Ising model on the three-layer bcc(100) film, with J₁, J₂, W and h

The infinite three-layer bcc(100) film consists of the integer points (x, y, z) with x ≡ y ≡ z mod 2 and z = 0, 2 (type A) or 1 (type B), with metric R² = x² + y² + z². Each site has a spin σ = ±1, and H = Σ J σᵢσⱼ + Σ W σᵢσⱼσₖ − Σ h σᵢ, counting each pair once, with couplings labelled by symmetry class. W acts on every image of the triangle (0,0,0), (1,1,1), (0,0,2) (4/3 per site).

class | R² | example | pairs per site
1 | 3 | (0,0,0) to (1,1,1), A–B | 8/3
2 | 4 | (0,0,0) to (2,0,0), A–A, Δz = 0 | 4/3

Bound the ground-state energy per site, E₀, for (J₁, J₂, W, h) = (−3, 3, 2, 6), (20, 13, −9, 61) and (3, −1, −1, 1).

With spatial averages M = ⟨σ⟩, C = ⟨σᵢσⱼ⟩ and T = ⟨σᵢσⱼσₖ⟩, the energy per site is E = (8/3)J₁C₁ + (4/3)J₂C₂ + (4/3)WT − (2/3)hM_A − (1/3)hM_B. An inequality that holds in every state of a small cluster can be averaged over all the cluster's symmetry images. That makes it a linear constraint on these moments in any configuration, periodic or not. Below, a, b, c, … are the values on a cluster's sites, in order, and brackets give the classes of their pairs. Each step adds a constraint that the last optimum violates, and minimizes E again. The steps were picked from a wider search, with the final certificate known.

For (−3, 3, 2, 6), E = −4M_A − 2M_B − 8C₁ + 4C₂ + (8/3)T. Term by term, E ≥ −62/3 at the moments (M_A, M_B, C₁, C₂, T) = (1, 1, 1, −1, −1).
On the pair a (0,0,0), b (2,0,0) [types AA; in class 2], L₁ = ⟨(1−a)(1−b)⟩ = 1 − 2M_A + C₂ ≥ 0. It was −2 at the last optimum; now linear programming gives E ≥ −50/3 at (0, 1, 1, −1, −1).
On (0,0,0), (1,1,1) [types AB; in class 1], L₂ = ⟨(1+a)(1−b)⟩ = 1 + M_A − M_B − C₁ ≥ 0. It was −1; now E ≥ −44/3 at (0, 0, 1, −1, −1).
On the triangle a (0,0,0), b (2,0,0), c (1,1,1) [types AAB; ac, bc in class 1; ab in 2], ⟨(a+b−c)²⟩ = 3 − 4C₁ + 2C₂ ≥ 1, as the sum is odd, so L₃ = 1 − 2C₁ + C₂ ≥ 0. It was −2; now E ≥ −38/3 at (1, 1, 1, 1, −1).
On (0,0,0), (1,1,1), (0,0,2) [types ABA], add these lines, whose means follow the arrows:
  −(a + c) → −2M_A
  −(ab + bc) → −2C₁
  2abc → 2T
Over 2³ states the least sum is −2, so L₄ = 1 − M_A − C₁ + T ≥ 0. It was −2; now E ≥ −26/3 at (0, 1, 0, −1, −1).
The certificate is E + 26/3 = L₁ + 3L₃ + 2L₄ + 2(1 − M_B) + (2/3)(1 + T), in which no term is negative. From above, a search of periodic cells suggests σ = −1 only where x + y + z ≡ 0 mod 4 (6-site cell). Per cell 8 of 16 and 8 of 8 pairs are antiparallel, which matches the optimum, so E₀ = −26/3.
Relative to the ordering energy (a uniformly random configuration’s energy minus this one’s), 26/3, the gap went 138%, 92%, 69%, 46%, 0, and dropping one constraint reopens it to 15% (L₁), 38% (L₃) or 46% (L₄). For general couplings the multipliers are (4J₁ + 4J₂ + h)/6 on L₁, (4J₂ − 4J₁ − h)/6 on L₃, (h − 4J₁ − 4J₂)/3 on L₄, h/3 on (1 − M_B) and (4J₁ + 4J₂ + 4W − h)/3 on (1 + T). Varying h alone, the proof holds for 0 ≤ h ≤ 8. Above 8 the structure is beaten by σ = +1 everywhere, with moments (1, 1, 1, 1, 1).

For (20, 13, −9, 61), E = −(122/3)M_A − (61/3)M_B + (160/3)C₁ + (52/3)C₂ − 12T. With L₁ to L₄, E ≥ −109 at (1, 1, −1, 1, 1).
On the sites of L₂, L₅ = ⟨(1−a)(1−b)⟩ = 1 − M_A − M_B + C₁ ≥ 0. It was −2; now E ≥ −248/3 at (0, 0, −1, −1, 1).
On the sites of L₃, (a+b+c)² ≥ 1 gives L₆ = 1 + 2C₁ + C₂ ≥ 0. It was −2; now E ≥ −205/3 at (1, −1, −1, 1, 1).
On the sites of L₄, add:
  −(a + c) → −2M_A
  ab + bc → 2C₁
  −2abc → −2T
Over 2³ states the least sum is −2, so L₇ = 1 − M_A + C₁ − T ≥ 0. It was −2; now E ≥ −149/3 at (0, 1, 0, −1, 1).
The certificate is E + 149/3 = (11/2)L₁ + (61/3)L₅ + (71/6)L₆ + (28/3)L₇ + (8/3)(1 − T). Take σ = −1 only where 2x + 2y + z ≡ 0, 2 mod 8 (6-site cell). Per cell 8 of 16 and 8 of 8 pairs are antiparallel, which matches the optimum, so E₀ = −149/3.
Relative to the ordering energy, 149/3, the gap went 119%, 66%, 38%, 0, and dropping one constraint reopens it to 17% (L₁), 71% (L₅), 42% (L₆) or 38% (L₇). As M_B = 1 − L₅ + L₇ − (1 − T), and M_B ≤ 1 always, any configuration within ε of E₀ has 1 − (3/8)ε ≤ M_B ≤ 1.

For (3, −1, −1, 1), E = −(2/3)M_A − (1/3)M_B + 8C₁ − (4/3)C₂ − (4/3)T. With L₁ to L₇, E ≥ −31/3 at (−1, 1, −1, 1, 1).
The certificate is E + 31/3 = (1/3)L₅ + (1/3)L₇ + (22/3)(1 + C₁) + (4/3)(1 − C₂) + (1 − T). Take σ = −1 on type A and σ = +1 on type B. Per cell 8 of 8 and 0 of 4 pairs are antiparallel, which matches the optimum, so E₀ = −31/3.
Relative to the ordering energy, 31/3, dropping one constraint reopens the gap to 6.5% (L₇). Dropping just L₅ costs nothing. For general couplings the multipliers are h/3 on L₅, h/3 on L₇, (8J₁ − 2h)/3 on (1 + C₁), −4J₂/3 on (1 − C₂) and (−4W − h)/3 on (1 − T). Varying h alone, the proof holds for 0 ≤ h ≤ 4. Above 4 the structure is beaten by σ = +1 on type A and σ = −1 on type B, with moments (1, −1, −1, 1, −1).

The searches whose results were kept took 0.6 s.